Zero-point energy of ²⁸Si¹⁹F⁻ from local energies

The ³Σ⁻ state of ²⁸Si¹⁹F⁻, not rotating and with electron spin ignored, is modelled in cm⁻¹ on the whole line by

H = −5.378 d²/dx² + V, V = 19330y² − 600y³ + 1700y⁴, y = 1 − e⁻ˣ < 1.

Here x = 1.9(r − 1.709) for a bond length r in Å, and the reduced mass 11.315 u gives the kinetic coefficient K = 5.378. V was fitted to CCSD(T)/def2-TZVPPD energies from 1.49 to 2.17 Å (rms error 6 cm⁻¹ about its unrounded minimum) and made to keep a single well outside that range; the rounded numbers define H.

Enclose the lowest eigenvalue E₀, and test the spectroscopic formulas for ²⁸Si¹⁹F⁻ against it. All claims are about this model, not about experiment.

Bounds, including any figure marked "at least", are rounded outwards (lower ones down, upper ones up). Slacks and percentages come from the printed numbers.

Expanding, V = 19330(x² − 1.031x³ + 0.7178x⁴ + …). Perturbation theory then gives levels Y₀₀ + ωₑ(v + ½) − ωₑxₑ(v + ½)², with ωₑ = 2√(5.378·19330) = 644.84646, ωₑxₑ = 4.92865 and Dunham's constant Y₀₀ = 0.19710.

A Morse curve D(y − η)² has levels (2v + 1)√(KD)(1 − η) − K(v + ½)². With D = 19300 and η = 0.00011, V minus that curve is about −0.0002335 + 4.246y + 30y² − 600y³ + 1700y⁴, which is at least −0.09 (lowest at y = −0.033). So

E₀ ≥ √(5.378·19300)·0.99989 − 5.378/4 − 0.09 ≥ 320.70.

For A = d/dx + W(y), H = K A†A + U with U = V − KW² + K(1 − y)dW/dy, so E₀ ≥ min U. A linear W repeats the Morse comparison. A term wy² in W would cancel the −600y³ at w ≈ −0.930, and keeps U bounded below for |w| < √(1700/5.378) = 17.8. Take

W = −0.51546 + 60y − 0.93y²,
U ≈ 321.251 − 0.02581y − 25.95y² + 0.1848y³ + 1695y⁴.

U has minima 321.154 at y = −0.087 and 321.150 at y = 0.088, so E₀ ≥ 321.14. That removes 64% of the Morse bound's slack. It is still 0.25 under the best upper bound below, 321.385017. In an uncertified grid solution the discarded K⟨A†A⟩ accounts for 0.00050 cm⁻¹, and the rest is the mean of U above the bound.

From above, take φ = exp(−59.58x − 60.1e⁻ˣ). Integrating by parts, 120.2⟨yⁿ⁺¹⟩ = (1.04 − n)⟨yⁿ⟩ + n⟨yⁿ⁻¹⟩, so ⟨y⟩ = 0.008652, ⟨y²⟩ = 0.0083223468, ⟨y³⟩ = 7.750×10⁻⁵ and ⟨y⁴⟩ = 0.00020645. The kinetic energy is 5.378·59.58/2, and

E₀ ≤ ⟨H⟩ ≈ 160.21062 + 160.87096 − 0.04650 + 0.35096, at most 321.3861.

The local energy Hφ/φ ≈ 321.76 + 12.93y − 95.39y² − 600y³ + 1700y⁴ has variance σ² = 2.1588. Also V ≥ 19300y² − 1, which puts E₁ above 953.4. Temple's inequality, E₀ ≥ ⟨H⟩ − σ²/(E₁ − ⟨H⟩), then lowers ⟨H⟩ by 2.1588/(953.4 − 321.3861) ≈ 0.00342, to E₀ ≥ 321.3826.

Now multiply φ by a polynomial F(y). Any positive ψ gives Barta's bound E₀ ≥ min Hψ/ψ, which is the factorization with W = −ψ′/ψ; a linear program chooses F for it. Temple's bound uses the F of lowest energy (Ritz's). Each slack is the distance below 321.385017, relative to the anharmonic shift |E₀ − ωₑ/2| = 1.04.

degree ≤ | Barta | slack | Temple | slack | Ritz (upper) | time
0 | 314.2 | 691% | 321.3826 | 0.23% | 321.3861 | 200 ms
2 | 320.46 | 89% | 321.3826 | 0.23% | 321.38594 | 400 ms
4 | 321.20 | 18% | 321.385008 | 0.00087% | 321.385018 | 500 ms
6 | 321.3823 | 0.26% | 321.385016 | 9.6×10⁻⁵% | 321.385017 | 700 ms
8 | 321.38487 | 0.014% | 321.385016 | 9.6×10⁻⁵% | 321.385017 | 1.1 s

Barta's certificate for degree ≤ 4 is F = 1 − 0.0043y + 0.044y² + 0.348y³ + 0.11y⁴. Its local energy dips to 321.206 at y = −0.093 and 321.206 at y = 0.087, while φ has an rms width of 0.091 in y. Sturm's theorem shows that neither F nor (H − 321.2)(Fφ)/φ has a root with y ≤ 1.

Barta's bound passes Temple's for φ alone at degree 8. For ²⁸Si¹⁹F⁻ the best enclosure is 321.385016 ≤ E₀ ≤ 321.385017 cm⁻¹. Hence ωₑ/2 = 322.42 is too high by at least 1.0, ωₑ/2 − ωₑxₑ/4 = 321.191 is too low by at least 0.19 and ωₑ/2 − ωₑxₑ/4 + Y₀₀ = 321.38817 is too high by at least 0.0031.

Gaps and ratios use the printed bounds unless stated. Intermediate decimals and uncertified values are each rounded from full precision. The final lower bound is the table's at degree 6, and the worked certificates are lower rungs.